Band bottom of a hexagonal array of quantum dots with space group P6̄m2

A particle in the infinite continuum has H = −∇²/(4π²) + V. The cell is spanned by two unit vectors 120° apart and a perpendicular one of length 0.8. With centres in fractional coordinates, V = −1 in a ball of radius 0.13 centred at (0, 0, 0); V = −2 in a ball of radius 0.19 centred at (1/3, 2/3, 0); and V = 0 elsewhere. Bound its least energy E₀.

Bounds are rounded outwards (lower ones down, upper ones up), and each term in a sum's upper bound is rounded up. Percentage widths come from the printed numbers.

The balls fill f = (4π/3)×0.13³/(0.8×√3/2) ≈ 0.013283 and (4π/3)×0.19³/(0.8×√3/2) ≈ 0.0414695 of the cell. So ⟨V⟩ ≈ −0.096222, its variance is σ² ≈ 0.1699, and −2 ≤ E₀ ≤ −0.0962. Wave vectors are listed in the reciprocal basis, so exp(2πi G·r) is periodic for integers G = (h, j, l), and |G|² = (4/3)[h² + hj + j² + 1.171875l²]. The ground state is periodic, and every wave but the constant has kinetic energy t = |G|² ≥ 4/3. Temple's bound fails, since 4/3 − 2 doesn't exceed ⟨V⟩. Capping all those t at 4/3 lowers H to 4/3 + V minus 4/3 times the projector on the constant. So E is a lower bound if 4/3 + V − E is positive, with harmonic mean at least 4/3. At E = −0.8065 that mean is 1/(0.013283/(4/3 − 0.1935) + 0.0414695/(4/3 − 1.1935) + 0.9452475/(4/3 + 0.8065)) ≈ 1.33341.

The Fourier coefficients are V(G) = Σ V f F S, where F = 3(sin x − x cos x)/x³ at x = 2π|G| × radius, and S is the mean of exp(−2πi G·r) over the centres. Let w sum |V(G)|² over a set of equivalent G, so that by Parseval the w total σ². Off the constant, H ≥ t − 2, so by the Schur complement any E below −2/3 with Σ w/(t − 2 − E) ≤ ⟨V⟩ − E is a lower bound. Try E = −0.7116, with F and w calculated from unrounded values:

G | count | t | x | F | S | w | w/(t − 1.2884) ≤
(1, 0, 0) | 6 | 4/3 | 0.94, 1.38 | 0.914, 0.822 | 1, −0.5 − 0.866i | 0.023833 | 0.53041
(0, 0, 1) | 2 | 1.5625 | 1.02, 1.49 | 0.900, 0.794 | 1, 1 | 0.012115 | 0.04420
(1, 0, 1) | 12 | 139/48 | 1.39, 2.03 | 0.820, 0.644 | 1, −0.5 − 0.866i | 0.02865 | 0.01783
(1, 1, 0) | 6 | 4 | 1.63, 2.39 | 0.757, 0.535 | 1, 1 | 0.01775 | 0.00655
(2, 0, 0) | 6 | 16/3 | 1.89, 2.76 | 0.687, 0.420 | 1, −0.5 + 0.866i | 0.00586 | 0.00145
(1, 1, 1) | 12 | 5.5625 | 1.93, 2.82 | 0.675, 0.402 | 1, 1 | 0.02144 | 0.00502
(0, 0, 2) | 2 | 6.25 | 2.04, 2.98 | 0.641, 0.350 | 1, 1 | 0.00282 | 0.00057
(2, 0, 1) | 12 | 331/48 | 2.14, 3.13 | 0.609, 0.306 | 1, −0.5 + 0.866i | 0.00605 | 0.00108

The remaining 0.0514, or 30% of σ², has t ≥ 91/12 and adds at most 0.00817. The total, 0.61528, is under ⟨V⟩ − E ≥ 0.61537, so E₀ ≥ −0.7116, which beats −0.8065.

Now keep all waves below t = Λ, and write [g] for a function's matrix in them. Schur's bound subtracts ([V²] − [V]²)/(Λ − 2 − E) from [V]. Capping the kinetic energy at Λ replaces [V] by [1/(Λ + V − E)]⁻¹ − Λ + E, since a positive g is at least [1/g]⁻¹. Either way, E is a lower bound if t plus that matrix has no eigenvalue below E.

waves | Λ | Ritz (upper) | Schur | capped | width/(⟨V⟩ − E₀) | time
1 | 4/3 | −0.09 | −0.89 | −0.81 | 742% | 6 ms
21 | 4 | −0.152 | −0.296 | −0.250 | 101% | 8 ms
47 | 6.90 | −0.180 | −0.220 | −0.212 | 33% | 15 ms
149 | 14.1 | −0.1916 | −0.1998 | −0.1993 | 7.9% | 0.1 s
393 | 26.9 | −0.1925 | −0.1958 | −0.1957 | 3.3% | 0.9 s
977 | 148/3 | −0.1932 | −0.1945 | −0.1945 | 1.3% | 12 s

So −0.1945 ≤ E₀ ≤ −0.1932. The table's percentages take ⟨V⟩ − E₀ as 0.096978. From 149 waves on, the width falls about as Λ^−1.4. The Ritz state has kinetic energy 0.18, and 1.2% and 18% of its weight in the two sets of balls, which fill 1.3% and 4.1%.

Second-order perturbation theory has Σw/t ≈ 0.01787 + 0.00775 + 0.00989 + 0.00444 + 0.00110 + 0.00385 + 0.00045 + 0.00088, plus at most 0.00678. Its energy, in [−0.1493, −0.1424], is provably too high.

At other strengths:

V scaled by | ⟨V⟩ | capped, one wave | E₀ from 393 waves
−1 | 0.0962 | 0.0413 | [0.06435, 0.06495]
0.25 | −0.0241 | −0.0358 | [−0.02760, −0.02751]
1 | −0.0962 | −0.8065 | [−0.1957, −0.1925]
4 | −0.3849 | −6.7326 | [−4.133, −4.034]